Closing an energy window from both sides: 10 electrons in 8 orbitals of the anion [NH-]C1=NO1

The anion CHN₂O⁻ (SMILES [NH-]C1=NO1, with its heavy atoms numbered from the left). Bond lengths in Å: N1–C, C–N3 1.27; N3–O 1.55; C–O 1.39. We keep 10 electrons in 8 localized RHF/cc-pVDZ orbitals, and freeze the other 20. Filled in the mean field: 1 = σ(N1–C), 2 = σ(C–N3–O), 3 = sp(N1), 4 = π(N1–C), 5 = π(C–N3). Empty: 6 = π*(N1–C–N3), 7 = σ*(C–O), 8 = σ*(N1–C).

H = Σ h_pq E_pq + ½ Σ (pq|rs)(E_pq E_rs − δ_qr E_ps), where E_pq = a_p†a_q + b_p†b_q, and a and b annihilate up and down electrons. Our bounds are for this finite model, defined by these rounded integrals, with h_pq = h_qp, (pq|rs) = (qp|rs) = (rs|pq) and all others zero. Repulsion integrals under 15 were replaced by their mean field. All energies are in millihartree.
h11 = −5035, h22 = −4099, h33 = −3947, h44 = −3951, h55 = −3237, h66 = −3547, h77 = −3198, h88 = −3652, h12 = −25, h13 = −120, h17 = 52, h18 = −185, h23 = 56, h27 = −252, h37 = −31, h38 = −184, h45 = −117, h46 = −73, h56 = 298, h78 = 87
(11|11) = 826, (11|22) = 348, (11|33) = 513, (11|44) = 578, (11|55) = 305, (11|66) = 517, (11|77) = 459, (11|88) = 744, (22|22) = 734, (22|33) = 229, (22|44) = 282, (22|55) = 434, (22|66) = 418, (22|77) = 620, (22|88) = 368, (33|33) = 721, (33|44) = 528, (33|55) = 220, (33|66) = 385, (33|77) = 297, (33|88) = 531, (44|44) = 554, (44|55) = 260, (44|66) = 440, (44|77) = 351, (44|88) = 560, (55|55) = 597, (55|66) = 408, (55|77) = 364, (55|88) = 314, (66|66) = 512, (66|77) = 467, (66|88) = 524, (77|77) = 657, (77|88) = 473, (88|88) = 730
(13|13) = 31, (14|14) = 72, (16|16) = 27, (17|17) = 23, (18|18) = 162, (27|27) = 118, (34|34) = 50, (36|36) = 24, (37|37) = 24, (38|38) = 35, (46|46) = 103, (48|48) = 31, (56|56) = 81, (67|67) = 27, (68|68) = 40, (78|78) = 30
(11|17) = −34, (11|18) = 34, (11|23) = −17, (11|27) = 80, (11|38) = 51, (11|45) = 15, (11|46) = 18, (11|56) = −86, (22|13) = −18, (22|17) = 23, (22|18) = −66, (22|23) = 18, (22|27) = −76, (22|37) = −48, (22|38) = 26, (22|45) = 21, (22|46) = −76, (33|13) = 38, (33|17) = −16, (33|18) = 116, (33|27) = 35, (33|37) = 82, (33|45) = −19, (33|46) = 128, (33|56) = −55, (44|17) = −16, (44|18) = 73, (44|27) = 49, (44|37) = 32, (44|38) = 17, (44|46) = 81, (44|56) = −68, (55|18) = −47, (55|37) = −17, (55|38) = 17, (55|46) = −67, (55|56) = 94, (55|78) = 23, (66|18) = −40, (66|27) = 63, (66|38) = 29, (66|45) = 22, (66|46) = −39, (66|56) = −46, (77|13) = −22, (77|17) = 20, (77|18) = −84, (77|37) = −44, (77|38) = 36, (77|45) = 31, (77|46) = −75, (77|56) = −57, (88|17) = −27, (88|18) = 39, (88|27) = 80, (88|37) = 18, (88|38) = 38, (88|46) = 26, (88|56) = −86
(13|18) = 25, (13|46) = 17, (14|34) = 27, (14|36) = 24, (14|68) = 45, (16|48) = 24, (16|68) = −17, (17|78) = −19, (18|27) = −26, (18|37) = 35, (18|45) = −26, (18|46) = 99, (18|78) = −15, (23|27) = −15, (27|46) = −17, (27|56) = −28, (34|36) = 31, (34|48) = 15, (37|46) = 34, (38|46) = −16, (45|46) = −26, (45|56) = −17

We want a narrow window on the energy E of the lowest singlet. Is the lower bound or the trial state more at fault? The variational 2-RDM (two-electron reduced density matrix) lower bound, or bootstrap, is a semidefinite program. Its unknowns are the one- and two-body moments (expectation values), and it minimizes ⟨H⟩ under conditions that the true state meets. The moments that it finds, the minimizer, need not be those of any state. They can be taken real, and averaged over spin rotations and the changes of orbitals' signs that leave H unchanged. We start with the sum rules ⟨N⟩ = 10, ⟨E_pq N⟩ = 10⟨E_pq⟩ and ⟨S²⟩ = 0, and with ⟨O†O⟩ ≥ 0 for every O that removes two electrons (the P condition), adds two (Q) or moves one (G). At each step we try further conditions, going on to larger ones, up to a limit, if none gains much. We shortlist them by their results, and from that list keep the cheapest that gains at least half as much as the best. We then try some larger trial states, and take the smallest that would gain more than that condition did. As if full CI were out of reach, we allow at most 999 coefficients.

For orbital 1, say, α1 = a1†a1, β1 = b1†b1, α1′ = 1 − α1, n1 = E11, m1 = 2 − n1, S1 is its spin, and z1, s1 and d1 project on zero, single and double occupation. A configuration lists the number of electrons in each orbital. The upper bound comes from a cheap configuration-interaction (CI) trial state, here CI in the configurations 22222000, 12212101, 22202200, 02222002, 20222020, 22220200, 22112110, 12122011 and 21221110, at −22670.533. Its main configurations, with their weights rounded down, are 22222000 97.6%, 22202200 0.67%, 12212101 0.53%, 22220200 0.43%, 02222002 0.26%, 20222020 0.23%. We start from the minimizer's likeliest configuration, and add others, now and later, in order of their gains in perturbation theory. Numbers are computed in floating point unless they are called proved. Proved bounds are rounded outwards. Unproved energies and gains can be off by 1 in their last digit, as we round them so that they add up. Working uses the printed numbers, an expectation value given without working uses the unrounded moments, and a 0 may be a small number rounded.

Step 1. P, Q and G give −22682.341, which leaves a gap of 11.808. We show a few of the moments, rounded, in units of 10⁻⁴. We mostly pick ones that differ a lot from the trial state's, or that a test below depends on.
moment | meaning | trial state | minimizer
d8 | σ*(N1–C) doubly occupied | 27 | 47
m4 | holes in π(N1–C) | 198 | 318
n6 | electrons in π*(N1–C–N3) | 291 | 461
m1m5 | holes in σ(N1–C) times holes in π(C–N3) | 0 | 55
m1n8 | holes in σ(N1–C) times electrons in σ*(N1–C) | 166 | 220
S4·S8 | spin correlation of π(N1–C) and σ*(N1–C) | 12 | 26
E61E84 | electrons from σ(N1–C) to π*(N1–C–N3) and from π(N1–C) to σ*(N1–C) | 212 | 58
Against the trial state, the minimizer changes the terms of H that move no electrons by +19.26. Among the others, it saves most on moving two electrons from σ(N1–C) and π(N1–C) to π*(N1–C–N3) and σ*(N1–C) (−3.28), then an electron from π(N1–C) to π*(N1–C–N3) (−2.97), then a pair from π(N1–C) to π*(N1–C–N3) (−2.52).
With K = n6 + n7 + n8 electrons excited, ⟨K(K − 1)⟩/⟨K⟩ would be 1 for double excitations alone. It is 1.00 in the trial state and 1.58 in the minimizer, whose excitations come in larger bunches.

Erdahl's T1 condition is ⟨O†O + OO†⟩ ≥ 0 for any sum O of products of three annihilators. The three-body terms cancel. T2 is like T1, but for products of a creator followed by two annihilators. The negative eigenvalues of the whole T1 matrix, over spin orbitals, add up to −465 in those units, with most weight on products of the orbitals 148 (17%), 468 (12%), 127 (9%) and 168 (7%). Those of T2 add up to −3813, led by 6†57 (2%), 4†27 (2%), 2†37 (2%) and 8†68 (2%).

To find the numbered tests, we scan thousands of simple inequalities at the minimizer, and pick a few that it breaks, favouring short ones with a large estimated gain.

(1) The spin of π(N1–C) can couple to σ*(N1–C) only while that holds one electron, and S4·S8 is −¾ in a singlet and ¼ in a triplet. So S4·S8 ≤ ¼ s8.
⟨¼ s8 − S4·S8⟩ = ¼(66) − 26 = −9.5, which is impossible. The trial state gives 2.4. Mixing in 9.5/11.9 ≈ 80% of the trial state would repair it, so alone it can close at most that much of the gap.

(2) An odd number of electrons in σ(N1–C), π(C–N3) and σ*(N1–C) leaves a net spin. With Y = m1 − m5 − n8 + 1 and T = S1 − S5 + S8, Y + 2Tz is odd, so its square is at least 1, and averaging over rotations gives 3Y² + 4T² ≥ 3.
⟨Y²⟩ = ⟨1 + 3 m1 − m5 − n8 + 2 z1 + 2 z5 + 2 d8 − 2 m1m5 − 2 m1n8 + 2 m5n8⟩ = 10000 + 3(145) − 133 − 160 + 2(40) + 2(60) + 2(47) − 2(55) − 2(220) + 2(11) = 9908
⟨T²⟩ = ⟨¾ s1 + ¾ s5 + ¾ s8 − 2 S1·S5 + 2 S1·S8 − 2 S5·S8⟩ = ¾(66) + ¾(14) + ¾(66) − 2(3) + 2(−44) − 2(1) = 13.5
⟨3Y² + 4T² − 3⟩ = 3(9908) + 4(13.5) − 30000 = −222, which is impossible. The trial state gives 59.

T2′ extends T2 by letting each of its two squares add its own single annihilators, on any of the same orbitals, to O. Braces limit O to some orbitals. Three sets in braces give the orbitals for each of O's three factors. Doublet or quartet limits O to that spin. We can ask that a few orbitals have a positive reduced density matrix, with only the electron numbers and spins that the other orbitals can complete. Its higher moments are new unknowns, shared with any other condition on those orbitals.
A condition's cost is its number of Lagrange multipliers: one for an equation or inequality, and r(r + 1)/2 for each spin block with r rows, which makes 6304 for P, Q and G. Its least eigenvalue is that of its matrix at the current minimizer, in the moments' units, with a row for each distinct product of operators. Its gain is the rise in the bound when we add it and solve again. A density matrix has a row for each allowed state. Higher moments are chosen to make the least eigenvalue as large as possible, even where kept conditions share them.
To search for good orbitals for a type of condition, we estimate the gains of many choices, solve with up to three of the most promising, and list the best. Other candidates may just take the orbitals of a numbered test. In all we solve with 11 conditions, and list 8.
condition | cost | least eigenvalue | gain
(1) alone | 1 | – | 0.064
(1) for every choice of orbitals | 56 | – | 0.082
density matrix of {1,5,8} | 105 | −0.81 | 0.227
density matrix of {1,4,8} | 105 | −1.4 | 0.237
(2) for every choice of orbitals | 168 | – | 0.143
T2 on {1,5,8}†{1,4}{1,8} | 276 | −13 | 0.245
T2′ on {1,5,8} | 606 | −13 | 0.222
doublet T1 on {1,3}{1,4,7,8}{3,4,6,8} | 990 | −21 | 0.577
We keep doublet T1 on {1,3}{1,4,7,8}{3,4,6,8}, and the gap falls to 11.231.

We can also lower the upper bound. The trial state has 13 coefficients, one for each spin-adapted configuration, and we try some with more.
trial state | coefficients | fall in energy
CI with a fixed number of electrons in each group of orbitals (2 in {1,8}, 2 in {2,7}, 2 in {3}, 2 in {4,6}, 2 in {5}) | 37 | −6.720
CISD (up to two electrons moved from 22222000) | 136 | 5.748
CISDT (up to three electrons moved from 22222000) | 466 | 6.855
CI with at most two singly occupied orbitals | 476 | −13.223
We move to CISD (up to two electrons moved from 22222000), at −22676.281, and the gap falls to 5.483.

Step 2. The unit is now 10⁻⁵.
moment | meaning | trial state | minimizer
n6 | electrons in π*(N1–C–N3) | 3578 | 4545
z2 | σ(C–N3–O) empty | 229 | 295
m2n6 | holes in σ(C–N3–O) times electrons in π*(N1–C–N3) | 87 | 957
S2·S3 | spin correlation of σ(C–N3–O) and sp(N1) | −1 | 76
E64² | a pair from π(N1–C) to π*(N1–C–N3) | −16703 | −18663
⟨K(K − 1)⟩/⟨K⟩ is 1.52, against 0.96 in the trial state.

The negative eigenvalues of T1 add up to −3471, led by 127 (10%), 468 (9%), 148 (8%) and 267 (7%). Those of T2 add up to −31481, led by 4†27 (2%), 6†57 (2%), 2†37 (2%) and 6†18 (2%).

(3) The spin of sp(N1) can couple to σ(C–N3–O) only while that holds one electron. So S2·S3 ≤ ¼ s2.
⟨¼ s2 − S2·S3⟩ = ¼(145) − 76 ≈ −40, which is impossible. The trial state gives 28.2. So alone it can close at most 40/68.2 ≈ 59% of the gap.

(4) W = 2 S2·S7 + S2·S6 vanishes unless σ(C–N3–O) has an unpaired electron. If only orbital 7 has one too, W ≥ −3/2, and if only 6 has, W ≥ −¾. If both have, W is ¾ in the quartet and −¾ ± ½√3 in the doublets. So, rounding down, W ≥ −(13/8) s2.
⟨(13/8) s2 + 2 S2·S7 + S2·S6⟩ = (13/8)(145) + 2(−101) + (−130) ≈ −96, which is impossible. The trial state gives 14.7.

We solve with 12 conditions, and list 8.
condition | cost | least eigenvalue | gain
(3) alone | 1 | – | 0.020
density matrix of {2,6,7} | 105 | −9.8 | 0.319
T1 on {1,2,3,7} | 220 | −70 | 0.090
T2 on {1,5,8}†{1,4}{1,8} | 276 | −47 | 0.039
(4) for every choice of orbitals | 336 | – | 0.043
T2′ on {2,3,7} | 606 | −110 | 0.123
density matrix of {1,4,6,8} | 902 | −3.2 | 0.678
T2 on {1,4,5,6,8}†{2}{1,3,7,8} | 1030 | −107 | 0.316
We keep the density matrix of {1,4,6,8}, and the gap falls to 4.805.

trial state | coefficients | fall in energy
the same CI with 12202201, 02202202 and 22102210 added | 139 | 0.719
multireference CISD (up to two electrons moved from 22222000 or 22202200) | 228 | 1.131
multireference CISD (up to two electrons moved from 22222000, 22202200 or 12212101) | 463 | 1.440
CISDT (up to three electrons moved from 22222000) | 466 | 1.107
We move to the same CI with 12202201, 02202202 and 22102210 added, at −22677.000, and the gap falls to 4.086.

Step 3.
moment | meaning | trial state | minimizer
z2 | σ(C–N3–O) empty | 229 | 284
m2n6 | holes in σ(C–N3–O) times electrons in π*(N1–C–N3) | 86 | 892
m5n6 | holes in π(C–N3) times electrons in π*(N1–C–N3) | 1936 | 2389
n6n7 | electrons in π*(N1–C–N3) times electrons in σ*(C–O) | 247 | 1117
E72² | a pair from σ(C–N3–O) to σ*(C–O) | −9392 | −10564
Against the trial state, the minimizer changes the terms of H that move no electrons by +8.58. Among the others, it saves most on moving a pair from σ(C–N3–O) to σ*(C–O) (−1.38), then two electrons from σ(N1–C) and π(N1–C) to π*(N1–C–N3) and σ*(N1–C) (−1.23), then a pair from π(C–N3) to π*(N1–C–N3) (−1.01).
⟨K(K − 1)⟩/⟨K⟩ is 1.38, against 0.98 in the trial state.

The negative eigenvalues of T1 add up to −2977, led by 127 (11%), 267 (9%), 266 (7%) and 368 (6%). Those of T2 add up to −24896, led by 2†37 (2%), 8†27 (2%), 6†17 (2%) and 2†38 (2%).

(5) An odd number of electrons in σ(C–N3–O), π(C–N3), π*(N1–C–N3) and σ*(C–O) leaves a net spin. With Y = m2 + m5 − n6 − n7 + 1 and T = S2 + S5 + S6 + S7, Y + 2Tz is odd, so 3Y² + 4T² ≥ 3.
⟨Y²⟩ = ⟨1 + 3 m2 + 3 m5 − n6 − n7 + 2 z2 + 2 z5 + 2 d6 + 2 d7 + 2 m2m5 − 2 m2n6 − 2 m2n7 − 2 m5n6 − 2 m5n7 + 2 n6n7⟩ = 100000 + 3(713) + 3(1252) − 4500 − 1018 + 2(284) + 2(552) + 2(1542) + 2(342) + 2(111) − 2(892) − 2(1286) − 2(2389) − 2(286) + 2(1117) = 98567
⟨T²⟩ = ⟨¾ s2 + ¾ s5 + ¾ s6 + ¾ s7 + 2 S2·S5 + 2 S2·S6 + 2 S2·S7 + 2 S5·S6 + 2 S5·S7 + 2 S6·S7⟩ = ¾(145) + ¾(148) + ¾(1416) + ¾(335) + 2(7) + 2(−135) + 2(−104) + 2(−84) + 2(6) + 2(33) = 979
⟨3Y² + 4T² − 3⟩ = 3(98567) + 4(979) − 300000 = −383, which is impossible. The trial state gives 976. So alone it can close at most 383/1359 ≈ 28% of the gap.

(6) The spin of σ(C–N3–O) can't pair fully with π*(N1–C–N3), σ*(C–O) and σ*(N1–C) at once. They have spin j ≤ 3/2, and its product with a spin ½ is at least −(j + 1)/2. So S2·(S6 + S7 + S8) ≥ −(5/4) s2.
⟨(5/4) s2 + S2·S6 + S2·S7 + S2·S8⟩ = (5/4)(145) + (−135) + (−104) + 3 ≈ −55, which is impossible. The trial state gives 54. So alone it can close at most 55/109 ≈ 50% of the gap.

We solve with 13 conditions, and list 9.
condition | cost | least eigenvalue | gain
(5) alone | 1 | – | 0.013
(6) alone | 1 | – | 0.009
density matrix of {2,6,7} | 105 | −9.1 | 0.238
T2′ on {2,3,7} | 606 | −102 | 0.088
doublet T1 on {2,7,8}{1,2,3,7}{1,3,7,8} | 741 | −93 | 0.167
T1 on {1,2,3,7,8} | 875 | −94 | 0.223
density matrix of {2,3,7,8} | 902 | −3.5 | 0.482
density matrix of {2,5,6,7} | 902 | −4.1 | 0.474
density matrix of {2,6,7,8} | 902 | −3.9 | 0.424
We keep the density matrix of {2,3,7,8}, and the gap falls to 3.604.

trial state | coefficients | fall in energy
the same CI with 21220210, 12211201, 10212121, 22102201, 20202220, 02112112, 12112111 and 02220202 added | 154 | 0.658
multireference CISD (up to two electrons moved from 22222000 or 22202200) | 228 | 0.412
multireference CISD (up to two electrons moved from 22222000, 22202200 or 12212101) | 463 | 0.721
CISDTQ (up to four electrons moved from 22222000) | 901 | 1.167
We move to the same CI with 21220210, 12211201, 10212121, 22102201, 20202220, 02112112, 12112111 and 02220202 added, at −22677.658, and the gap falls to 2.946.

Step 4. The unit is now 10⁻⁴.
moment | meaning | trial state | minimizer
m1n7 | holes in σ(N1–C) times electrons in σ*(C–O) | 12 | 64
m2n6 | holes in σ(C–N3–O) times electrons in π*(N1–C–N3) | 11 | 89
m4n6 | holes in π(N1–C) times electrons in π*(N1–C–N3) | 446 | 494
n6n7 | electrons in π*(N1–C–N3) times electrons in σ*(C–O) | 29 | 129
E61E84 | electrons from σ(N1–C) to π*(N1–C–N3) and from π(N1–C) to σ*(N1–C) | 227 | 184
⟨K(K − 1)⟩/⟨K⟩ is 1.41, against 1.00 in the trial state.

The negative eigenvalues of T1 add up to −215, led by 266 (12%), 178 (8%), 466 (7%) and 127 (5%). Those of T2 add up to −2179, led by 4†26 (3%), 6†57 (3%), 6†17 (2%) and 6†47 (2%).

(7) This tests the amplitude for moving two electrons from π(N1–C) and π*(N1–C–N3) to σ(N1–C) and σ*(N1–C) with the T1 operators u = a1a7a8, v = a4a6a7 and w = a4a6a8, writing (u,v) for ⟨u†v + vu†⟩.
(u,u) = ⟨α1α7α8 + α1′α7′α8′⟩ = ⟨½ m1 − ¼ m1n7 − ¼ m1n8 + ¼ n7n8 + ⅓ S1·S7 + ⅓ S1·S8 + ⅓ S7·S8⟩ = ½(147) − ¼(64) − ¼(203) + ¼(39) + ⅓(−1) + ⅓(−49) + ⅓(−1) = −0.5, which is already impossible
(v,v) = ⟨α4α6α7 + α4′α6′α7′⟩ = ⟨½ m4 − ¼ m4n6 − ¼ m4n7 + ¼ n6n7 + ⅓ S4·S6 + ⅓ S4·S7 + ⅓ S6·S7⟩ = ½(309) − ¼(494) − ¼(69) + ¼(129) + ⅓(−72) + ⅓(−4) + ⅓(5) ≈ 22.3
(w,w) = ⟨α4α6α8 + α4′α6′α8′⟩ = ⟨½ m4 − ¼ m4n6 − ¼ m4n8 + ¼ n6n8 + ⅓ S4·S6 + ⅓ S4·S8 + ⅓ S6·S8⟩ = ½(309) − ¼(494) − ¼(104) + ¼(106) + ⅓(−72) + ⅓(17) + ⅓(−27) ≈ 4.2
(u,v) = ⟨−a1†a8†a6a4⟩ = ⟨−⅙ E14E86 + ⅙ E84E16⟩ = −⅙(−43) + ⅙(−7) = 6
(u,w) = ⟨a1†a7†a6a4⟩ = ⟨⅙ E14E76 − ⅙ E74E16⟩ = ⅙(−5) − ⅙(3) ≈ −1.3
(v,w) = ⟨−a8†a7α4′ + a8†a7α6⟩ = ⟨−⅙ E87m4 + ⅙ E87n6 − ⅙ E84E47 − ⅙ E67E86⟩ = −⅙(−37) + ⅙(−16) − ⅙(−16) − ⅙(0) ≈ 6.2
For O = 2u − v + w, (O,O) = 4(−0.5) + 22.3 + 4.2 − 4(6) + 4(−1.3) − 2(6.2) = −17.1, which is impossible. The trial state gives 7.7.

We solve with 11 conditions, and list 7.
condition | cost | least eigenvalue | gain
(7) with any coefficients | 6 | −3.4 | 0.016
T1 on {1,4}{6,7}{6,8} | 126 | −3.4 | 0.018
T2′ on {4,5,6} | 606 | −1.2 | 0.020
T2 on {5,6}†{5,6}{2,3,7,8} | 664 | −5.1 | 0.092
T1 on {1,3,4,7,8} | 875 | −4.3 | 0.144
density matrix of {2,5,6,7} | 902 | −0.39 | 0.499
quartet T2 on {1,3,4,6,8} | 1275 | −3.2 | 0.185
We keep the density matrix of {2,5,6,7}, and the gap falls to 2.447.

trial state | coefficients | fall in energy
the same CI with 20221120, 12102211 and 00222022 added | 158 | 0.119
the same CI with 20221120, 12102211, 00222022, 20220220, 22012120, 12202210, 11202211 and 12022201 added | 164 | 0.251
multireference CISD (up to two electrons moved from 22222000, 22202200 or 12212101) | 463 | 0.063
CISDTQ (up to four electrons moved from 22222000) | 901 | 0.509
We move to CISDTQ (up to four electrons moved from 22222000), at −22678.167, and the gap falls to 1.938.

We stop here, at our limit of four steps.

These four additions cost 3696. Leaving out each addition in turn would lose 0.029, 0.454, 0.507 and 0.499. For comparison, with the last trial state, P, Q and G would leave 2.258 with all of T1 at a cost of 15792, or 0.150 with all of T2′ at a cost of 164856.

For the conditions that we kept, the Lagrange multipliers write H as a constant plus terms with nonnegative expectation values (a sum-of-squares certificate, too long to print). Rounding them and the trial state, checking in exact arithmetic and rounding the result outwards proves −22680.106 ≤ E ≤ −22678.167.
Evaluating the certificate in the trial state shows where the remaining gap is, rounded so as to add up: 0.071 in P, 0.377 in Q, 0.903 in G, 0.114 in doublet T1 on {1,3}{1,4,7,8}{3,4,6,8}, 0.217 in the density matrix of {1,4,6,8}, 0.163 in the density matrix of {2,3,7,8} and 0.093 in the density matrix of {2,5,6,7}. Full CI, which is affordable here, gives −22678.185, so 0.018 of the gap is the trial state's own error.